The saturation field of a Heisenberg magnet on an infinite decorated chain of four sites per cell

Site i has spin sᵢ and spin vector Sᵢ (ħ = 1). H is the sum of h over all shifts of the site numbers by multiples of 4. When −BΣᵢ Sᵢᶻ is added, the fully polarized state is a ground state exactly when B ≥ B*. Enclose B* for
  (a) h = S₁·S₂ + S₁·S₃ + S₁·S₄ + S₁·S₅ + S₂·S₄ + S₂·S₆ + S₃·S₆, with all spins 1/2
  (b) h = 2S₁·S₂ + 2S₁·S₃ + 2S₁·S₄ + 3S₁·S₅ + 2S₂·S₄ + 3S₂·S₆ + 2S₃·S₆, with all spins 1/2
  (c) h = S₁·S₂ + S₁·S₃ + 2S₁·S₄ + 3S₁·S₅ + S₂·S₄ + S₂·S₆ + S₃·S₆, with all spins 1
  (d) h = S₁·S₂ + S₁·S₃ + S₁·S₄ + S₁·S₅ + S₂·S₄ + S₂·S₆ + S₃·S₆, with spin 1 on sites 1, 2 and 3; 3/2 on site 4

Bounds are rounded outwards (lower ones down, upper ones up). Percentages come from the rounded numbers as printed.

(a) Put nᵢ = sᵢ − Sᵢᶻ ≥ 0 and let J be the couplings. Counted from the polarized state, the energy is Σ Jnᵢnⱼ + Σ (B − Σⱼ Jsⱼ)nᵢ plus the transverse exchange. With |A|² = A†A, that exchange is the cross part of W/2, where
  W = (7/25)|S₁⁺ + 3S₃⁺|² + (1/25)|S₁⁺ + 4S₃⁺|² + |S₁⁺ + S₅⁺|² + |S₂⁺ + S₆⁺|² + (7/25)|3S₃⁺ + S₆⁺|² + (1/25)|4S₃⁺ + S₆⁺|² + |S₁⁺ + S₂⁺ + S₄⁺|² + translates.
The rest of W is Σ κᵢSᵢ⁻Sᵢ⁺, and Sᵢ⁻Sᵢ⁺ = nᵢ(2sᵢ + 1 − nᵢ) ≤ 2sᵢnᵢ. Both W and Σ Jnᵢnⱼ are nonnegative and can be dropped. So no number of flips lowers the energy once B ≥ Σⱼ Jsⱼ + κᵢsᵢ at every site:
site | Σⱼ Jsⱼ | κᵢ | field
1 | 5/2 | 7/25 + 1/25 + 1 + 1 + 1 = 83/25 | 104/25
2 | 5/2 | 1 + 1 + 7/25 + 1/25 + 1 = 83/25 | 104/25
3 | 1 | 63/25 + 16/25 + 63/25 + 16/25 = 158/25 | 104/25
4 | 1 | 1 | 3/2
So B* ≤ 104/25.

One magnon, made by Σ uᵢSᵢ⁻, lowers the energy if B < Σ Jsᵢsⱼ(uᵢ − uⱼ)²/Σ sᵢuᵢ². With u = (3, −3, −1, 0), changing sign from cell to cell,
  B* ≥ [(3/4)·6² + (1/2)·4² + (1/2)·3²]/[3² + (1/2)·1²] = 79/19 ≥ 4.1578.

Hence 4.1578 ≤ B* ≤ 4.16, a gap of 0.053% of the lower bound.

(b) Now
  W = (1/2)|S₁⁺ + 4S₃⁺|² + 3|S₁⁺ + S₅⁺|² + 3|S₂⁺ + S₆⁺|² + (1/2)|4S₃⁺ + S₆⁺|² + 2|S₁⁺ + S₂⁺ + S₄⁺|² + translates.
It is enough that B reach these fields:
site | Σⱼ Jsⱼ | κᵢ | field
1 | 6 | 1/2 + 3 + 3 + 2 = 17/2 | 41/4
2 | 6 | 3 + 3 + 1/2 + 2 = 17/2 | 41/4
3 | 2 | 8 + 8 = 16 | 10
4 | 2 | 2 | 3
So B* ≤ 41/4.

With u = (4, −4, −1, 0), changing sign from cell to cell,
  B* ≥ [2·8² + 5² + 4²]/[4² + (1/2)·1²] = 338/33 ≥ 10.2424.

Hence 10.2424 ≤ B* ≤ 10.25, a gap of 0.074% of the lower bound.

(c) Now
  W = (1/6)|S₁⁺ + 4S₂⁺|² + (1/4)|S₁⁺ + 4S₃⁺|² + (5/12)|S₁⁺ + 4S₄⁺|² + 3|S₁⁺ + S₅⁺|² + |S₂⁺ + S₆⁺|² + |S₃⁺ + S₆⁺|² + (1/9)|S₁⁺ + 3S₂⁺ + 3S₄⁺|² + translates.
It is enough that B reach these fields:
site | Σⱼ Jsⱼ | κᵢ | field
1 | 10 | 1/6 + 1/4 + 5/12 + 3 + 3 + 1/9 = 125/18 | 305/18
2 | 5 | 8/3 + 1 + 1 + 1 + 1 = 20/3 | 35/3
3 | 2 | 4 + 1 = 5 | 7
4 | 3 | 20/3 + 1 = 23/3 | 32/3
So B* ≤ 305/18.

With u = (8, −1, −1, −1), changing sign from cell to cell,
  B* ≥ [4·9² + 3·16² + 2·2²]/[8² + 3·1²] = 1100/67 ≥ 16.4179.

Hence 16.4179 ≤ B* ≤ 16.9445, a gap of 3.2% of the lower bound.

(d) Now
  W = (1/5)|S₁⁺ + 3S₃⁺|² + (1/10)|S₁⁺ + 4S₃⁺|² + |S₁⁺ + S₅⁺|² + |S₂⁺ + S₆⁺|² + (1/5)|3S₃⁺ + S₆⁺|² + (1/10)|4S₃⁺ + S₆⁺|² + |S₁⁺ + S₂⁺ + S₄⁺|² + translates.
It is enough that B reach these fields:
site | Σⱼ Jsⱼ | κᵢ | field
1 | 11/2 | 1/5 + 1/10 + 1 + 1 + 1 = 33/10 | 44/5
2 | 11/2 | 1 + 1 + 1/5 + 1/10 + 1 = 33/10 | 44/5
3 | 2 | 9/5 + 8/5 + 9/5 + 8/5 = 34/5 | 44/5
4 | 2 | 1 | 7/2
So B* ≤ 44/5.

With u = (3, −3, −1, 0), changing sign from cell to cell,
  B* ≥ [3·6² + 2·4² + 3·3²]/[2·3² + 1²] = 167/19 ≥ 8.7894.

Hence 8.7894 ≤ B* ≤ 8.8, a gap of 0.12% of the lower bound.